Bounds on the magnetization curve of the spin-1/2 Heisenberg antiferromagnet on a bond-depleted simple cubic lattice, J = (1/3, 1, 1)

Spins 1/2 sit on an infinite simple cubic lattice with 1/6 of its bonds removed. Its 3D cell has eight sites (A1, A2, B1 to B4, C1, C2), and C1(0,0,1) is C1 shifted by (0,0,1) cells. Each cell's 20 bonds form three symmetry classes:
class 1, J₁ = 1/3: B1–C1, B1–C1(0,0,1), B2–C1, B2–C1(0,1,0), B3–C2, B3–C2(0,−1,0), B4–C2, B4–C2(0,0,−1) (making sheets)
class 2, J₂ = 1: A1–B1, A1–B1(0,1,0), A1–B2, A1–B2(0,0,1), A2–B3, A2–B3(0,0,−1), A2–B4, A2–B4(0,−1,0) (making sheets)
class 3, J₃ = 1: A1–B3, A1–B4(−1,0,0), A2–B1(1,0,0), A2–B2 (making three-site paths)
H = Σ J Sᵢ·Sⱼ − h Σ Sᶻᵢ counts each bond once, with ħ = 1. Bound the ground-state energy per site e at every h ≥ 0, and the field h* at which all spins become polarized.

Decimal bounds and ranges are rounded outwards (lower ends down, upper ends up). Gaps and the trial energy's size come from the rounded bounds.

Let c₁, c₂, c₃ be the mean of ⟨S·S⟩ over each class, and m that of ⟨Sᶻ⟩, which by site letter is m = (1/4)m(A) + (1/2)m(B) + (1/4)m(C). Then e = (1/3)c₁ + c₂ + (1/2)c₃ − hm. A piece with total spin T has Tᶻ ≤ T, so any rising line under its levels, plotted against T, is an operator inequality in Tᶻ. Averaged over the piece's symmetry copies, it holds for these means in any state. S₁, S₂, … are a piece's spins as listed, and a sum of spins shares its letter with its quantum number.

The bond B1–C1 has levels −3/4, 1/4 at T = 0, 1, so c₁ ≥ max[−3/4, m(B) + m(C) − 3/4].
The bond A1–B1 likewise gives c₂ ≥ max[−3/4, m(A) + m(B) − 3/4].
The bond A1–B3 likewise gives c₃ ≥ max[−3/4, m(A) + m(B) − 3/4].
(a) On the six-arm star {A1, B1, B2, B3, B1(0,1,0), B2(0,0,1), B4(−1,0,0)}, K = S₂+…+S₇ and T = S₁+K give S₁·K = (1/2)T(T+1) − (1/2)K(K+1) − 3/8. Its lowest level for each T is −1, −3/2, −2, 3/2 at T = 1/2, 3/2, 5/2, 7/2, and Tᶻ averages to m(A) + 6m(B). So
  4c₂ + 2c₃ ≥ max[−2, (7/2)m(A) + 21m(B) − 43/4].
(b) On the three-arm star {A1, B1, B3, B4(−1,0,0)}, K = S₂+S₃+S₄ and T = S₁+K give S₁·K = (1/2)T(T+1) − (1/2)K(K+1) − 3/8. Its lowest level for each T is −3/4, −5/4, 3/4 at T = 0, 1, 2, and Tᶻ averages to m(A) + 3m(B). So
  c₂ + 2c₃ ≥ max[−5/4, 2m(A) + 6m(B) − 13/4].
(c) On the five-arm star {B1, A1, C1, A1(0,−1,0), A2(−1,0,0), C1(0,0,1)}, K = S₂+…+S₆ and T = S₁+K give S₁·K = (1/2)T(T+1) − (1/2)K(K+1) − 3/8. Its lowest level for each T is −3/4, −5/4, −7/4, 5/4 at T = 0, 1, 2, 3, and Tᶻ averages to 3m(A) + m(B) + 2m(C). So
  2c₁ + 2c₂ + c₃ ≥ max[−7/4, 9m(A) + 3m(B) + 6m(C) − 31/4].

Minimizing e under these, with c₁ ≤ 1/4, c₂ ≤ 1/4, c₃ ≤ 1/4, |m(A)| ≤ 1/2, |m(B)| ≤ 1/2 and |m(C)| ≤ 1/2, gives a broken line:
h | optimal c₁, c₂, c₃ | optimal m(A), m(B), m(C) | e ≥
0 to 4/3 | −3/8, −1/3, −1/3 | 1/16, 17/48, 1/48 | −5/8 − (19/96)h
4/3 to 76/15 | 5/48, −1/3, −1/3 | 1/16, 17/48, 1/2 | −67/144 − (61/192)h
above 76/15 | 1/4, 1/4, 1/4 | 1/2, 1/2, 1/2 | 11/24 − (1/2)h
As e is concave in h, and its slope is at least −1/2, only the corners need proof, each by a positive combination of the inequalities:
  h = 0: e = (1/3)(2c₂ + c₃) + (1/6)(2c₁ + 2c₂ + c₃) ≥ −1/3 − 7/24 = −5/8
  h = 4/3: e = (1/3)(c₁ − m(B) − m(C)) + (2/9)(c₂ − m(A) − m(B)) + (1/9)(c₃ − m(A) − m(B)) + (7/18)(2c₂ + c₃) ≥ −1/4 − 1/6 − 1/12 − 7/18 = −8/9
  h = 76/15: e = (14/15)(−m(C)) + (1/3)(c₁ − m(B) − m(C)) + (23/30)(c₂ − m(A) − m(B)) + (1/30)(c₃ − m(A) − m(B)) + (7/30)(c₂ + 2c₃ − 2m(A) − 6m(B)) ≥ −7/15 − 1/4 − 23/40 − 1/40 − 91/120 = −83/40

Trial states give upper bounds. In the cone state the spins have azimuth 0° at A1, 0° at A2, 180° at B1, 180° at B2, 180° at B3, 180° at B4, 0° at C1, 0° at C2 in every cell, and one polar angle θ. So e ≤ −(11/24) sin²θ + (11/24) cos²θ − (1/2)h cos θ, which is least at cos θ = (3/11)h, up to 1.
State 1 has A1, A2, C1 and C2 down and the rest up: c₁ = −1/4, c₂ = −1/4, c₃ = −1/4 and m = 0, so e ≤ −11/24.
State 2 has A1 and A2 down and the rest up: c₁ = 1/4, c₂ = −1/4, c₃ = −1/4 and m = 1/4, so e ≤ −7/24 − (1/4)h.
State 3 has all spins up: c₁ = 1/4, c₂ = 1/4, c₃ = 1/4 and m = 1/2, so e ≤ 11/24 − (1/2)h.

The pieces are added one at a time below. Gaps are relative to 0.458, the size of the trial energy at h = 0. The last column is what the inequalities allow once e is at most the trial energy, before that is rounded.
h | e ≥ from bonds | with (a) | with (b) | with (c) | e ≤ | gap | m over its saturated value
0 | −1.375 | −0.750 | −0.750 | −0.625 | −0.458 (state 1) | 36% | ≤ 0.64
1 | −1.375 | −0.855 | −0.855 | −0.823 | −0.541 (state 2) | 62% | ≤ 0.76
2 | −1.542 | −1.112 | −1.101 | −1.101 | −0.791 (state 2) | 68% | 0.16 to 0.84
3 | −1.792 | −1.445 | −1.419 | −1.419 | −1.071 (cone) | 76% | 0.29 to 0.98
4 | −2.042 | −1.778 | −1.737 | −1.737 | −1.541 (state 3) | 43% | 0.48 to 1.00
5 | −2.292 | −2.112 | −2.054 | −2.054 | −2.041 (state 3) | 2.8% | 0.62 to 1.00

Above h = 76/15 the lower bound equals the polarized state's energy, so h* ≤ 76/15. The cone is lower than that state up to h = 11/3. Small tilts εu, with u = 9, 9, −5, −5, −5, −5, 1, 1 on A1, A2, B1, B2, B3, B4, C1, C2, do better. As Σ(uᵢ − uⱼ)² is 288, 1568 and 784 by class, they change a cell's energy by ε²/2 times hΣSᵢuᵢ² − ΣJSᵢSⱼ(uᵢ − uⱼ)² = 132h − 612, which is negative for h < 51/11. So 4.636 ≤ h* ≤ 5.067.